Replacing the long-range repulsion in an acyclic C₁₂H₁₄ non-Kekulé diradical by a short-range lower bound

The molecule is C₁₂H₁₄, with the SMILES [CH2]C=CC(C=C[CH2])=CC=CC=C. Its 12 carbons, numbered in that order, have one π orbital each, and the 11 bonds are 1–2–…–7, 8–9–10–11–12 and 4–8. The Hamiltonian is H = −t Σ hᵢⱼ + U Σ nᵢ↑nᵢ↓ + Σ Vᵢⱼ(nᵢ − 1)(nⱼ − 1), where hᵢⱼ = Σσ (c†ᵢσ cⱼσ + h.c.) hops along a bond. Here t = 2.4 eV and U = 11.26 eV. The geometry is idealized as flat, with bonds of 1.4 Å and 120° angles; 1–2–3–4, 2–3–4–5, 8–4–5–6, 3–4–8–9, 4–5–6–7, 4–8–9–10, 8–9–10–11 and 9–10–11–12 are trans. The last sum has each pair of atoms once. At r Å apart, Vᵢⱼ is Ohno's form U/√(1 + (Ur/14.4)²) rounded to 0.01 eV, which at the shortest distances gives 7.59 eV at 1.40 Å, 5.25 eV at 2.425 Å and 4.68 eV at 2.80 Å.

E₀ is the lowest energy of this finite Pariser–Parr–Pople model with 12 π electrons. How much of the repulsion can a short-range model keep, while staying below it as an operator?

Bounds are rounded outwards (lower ones down, upper ones up), and the uniform repulsion W is rounded down. Errors come from the printed numbers.

Up to one-body terms the repulsion is ½Σᵢⱼ Vᵢⱼnᵢnⱼ, with Vᵢᵢ = U. Some of its rows are:
atom 1: 11.26, 7.59, 5.25, 3.67, 2.87, 2.77, 2.20, 3.28, 2.51, 2.20, 1.82, 1.63
atom 2: 7.59, 11.26, 7.59, 5.25, 3.67, 3.28, 2.51, 4.68, 3.28, 2.77, 2.20, 1.92
atom 3: 5.25, 7.59, 11.26, 7.59, 5.25, 4.68, 3.28, 5.25, 3.67, 2.87, 2.31, 1.95
atom 4: 3.67, 5.25, 7.59, 11.26, 7.59, 5.25, 3.67, 7.59, 5.25, 3.67, 2.87, 2.31
atom 5: 2.87, 3.67, 5.25, 7.59, 11.26, 7.59, 5.25, 5.25, 4.68, 3.28, 2.77, 2.20
atom 6: 2.77, 3.28, 4.68, 5.25, 7.59, 11.26, 7.59, 3.67, 3.28, 2.51, 2.20, 1.82

Put xᵢ = nᵢ − 1, so that Σxᵢ = 0; all eigenvalues below are on such neutral vectors. If V − W is positive semidefinite on them, dropping ½x·(V − W)x can only lower the energy. This is Onsager's argument, and it leaves the repulsion W and a one-body potential. The simpler model's ground state, tried in the full H, also gives an upper bound. A uniform on-site W can be as large as V's least eigenvalue, 1.853 eV, whose charge pattern is (0.06, −0.23, 0.38, −0.62, 0.39, −0.23, 0.06, 0.39, −0.24, 0.08, −0.02, −0.01). With W = 1.85 eV, the dropped term's mean in H's numerical ground state is spread over V's eigenvectors as follows.

eigenvalue v | ⟨x²⟩ along it | ½(v − 1.85)⟨x²⟩
1.853 | 0.6563 | 0.001
2.503 | 0.6071 | 0.198
2.773 | 0.5756 | 0.266
2.908 | 0.5445 | 0.288
3.346 | 0.5093 | 0.381
4.919 | 0.3550 | 0.545
5.026 | 0.3387 | 0.538
7.573 | 0.2039 | 0.583
12.110 | 0.1243 | 0.638
15.252 | 0.0574 | 0.385
20.940 | 0.0392 | 0.374

A small semidefinite program then chooses, for each of three ranges, a W that is positive semidefinite on neutral vectors and makes that mean nearly least, and V − W ⪰ 0 is checked exactly after rounding. The table has each entry where some W isn't 0.

atom or pair | V | W on-site | W up to one bond | W up to two bonds
1 | 11.26 | 5.35 | 6.65 | 8.50
2 | 11.26 | 0.88 | 4.12 | 6.61
3 | 11.26 | 3.39 | 3.71 | 5.80
4 | 11.26 | 0.01 | 3.65 | 4.72
5 | 11.26 | 3.37 | 3.59 | 5.76
6 | 11.26 | 0.51 | 4.48 | 6.39
7 | 11.26 | 5.83 | 7.04 | 8.78
8 | 11.26 | 3.04 | 3.82 | 4.58
9 | 11.26 | 1.45 | 3.61 | 5.04
10 | 11.26 | 3.18 | 3.61 | 7.58
11 | 11.26 | 1.41 | 4.37 | 6.85
12 | 11.26 | 4.92 | 6.10 | 8.00
1–2 | 7.59 | 0 | 2.04 | 4.18
2–3 | 7.59 | 0 | 0.63 | 2.99
3–4 | 7.59 | 0 | 1.05 | 1.90
4–5 | 7.59 | 0 | 0.98 | 1.79
4–8 | 7.59 | 0 | 1.00 | 1.60
5–6 | 7.59 | 0 | 0.69 | 2.83
6–7 | 7.59 | 0 | 2.47 | 4.23
8–9 | 7.59 | 0 | 0.88 | 1.79
9–10 | 7.59 | 0 | 0.88 | 2.98
10–11 | 7.59 | 0 | 0.86 | 3.81
11–12 | 7.59 | 0 | 1.99 | 3.86
1–3 | 5.25 | 0 | 0 | 1.79
2–4 | 5.25 | 0 | 0 | 0.46
3–5 | 5.25 | 0 | 0 | 0.32
3–8 | 5.25 | 0 | 0 | 0.37
4–6 | 5.25 | 0 | 0 | 0.25
4–9 | 5.25 | 0 | 0 | 0.28
5–7 | 5.25 | 0 | 0 | 1.88
5–8 | 5.25 | 0 | 0 | 0.18
8–10 | 5.25 | 0 | 0 | 0.95
9–11 | 5.25 | 0 | 0 | 0.70
10–12 | 5.25 | 0 | 0 | 2.14

Each interacting model's energy is certified by Barta's inequality in Lieb's cone of spin-reflection-positive states, in about 6.0 s. The best determinant found, with Sᶻ = 1, gives −22.378 eV, which is 1.367 eV above the last row's upper bound. Errors are measured from that bound, as shares of this correlation energy.

W | largest eigenvalue of V − W | dropped term's mean in H's state | Σ⟨nᵢ↑nᵢ↓⟩ in the simpler model | E₀ ≥ | E₀ ≤ | lower bound's error
none (Hartree) | 20.94 | 7.907 | degenerate | −33.764 | – | 733%
uniform on-site | 19.09 | 4.197 | 2.49 | −28.812 | −22.562 | 371%
on-site | 18.31 | 2.800 | 2.29 | −27.105 | −22.957 | 246%
up to one bond | 14.36 | 1.509 | 2.17 | −25.434 | −23.520 | 124%
up to two bonds | 7.43 | 0.789 | 2.09 | −24.585 | −23.689 | 61%
all of V | 0.00 | 0.000 | 2.01 | −23.746 | −23.745 | –

Cutting V off in the fluctuations x, while keeping the one-body potential, isn't safe. Taking U alone or U and the bonds' Vᵢⱼ as W leaves least eigenvalues of −9.41 and −10.36 eV in V − W, and gives energies of about −13.597 and −25.815 eV, the first of which is above E₀.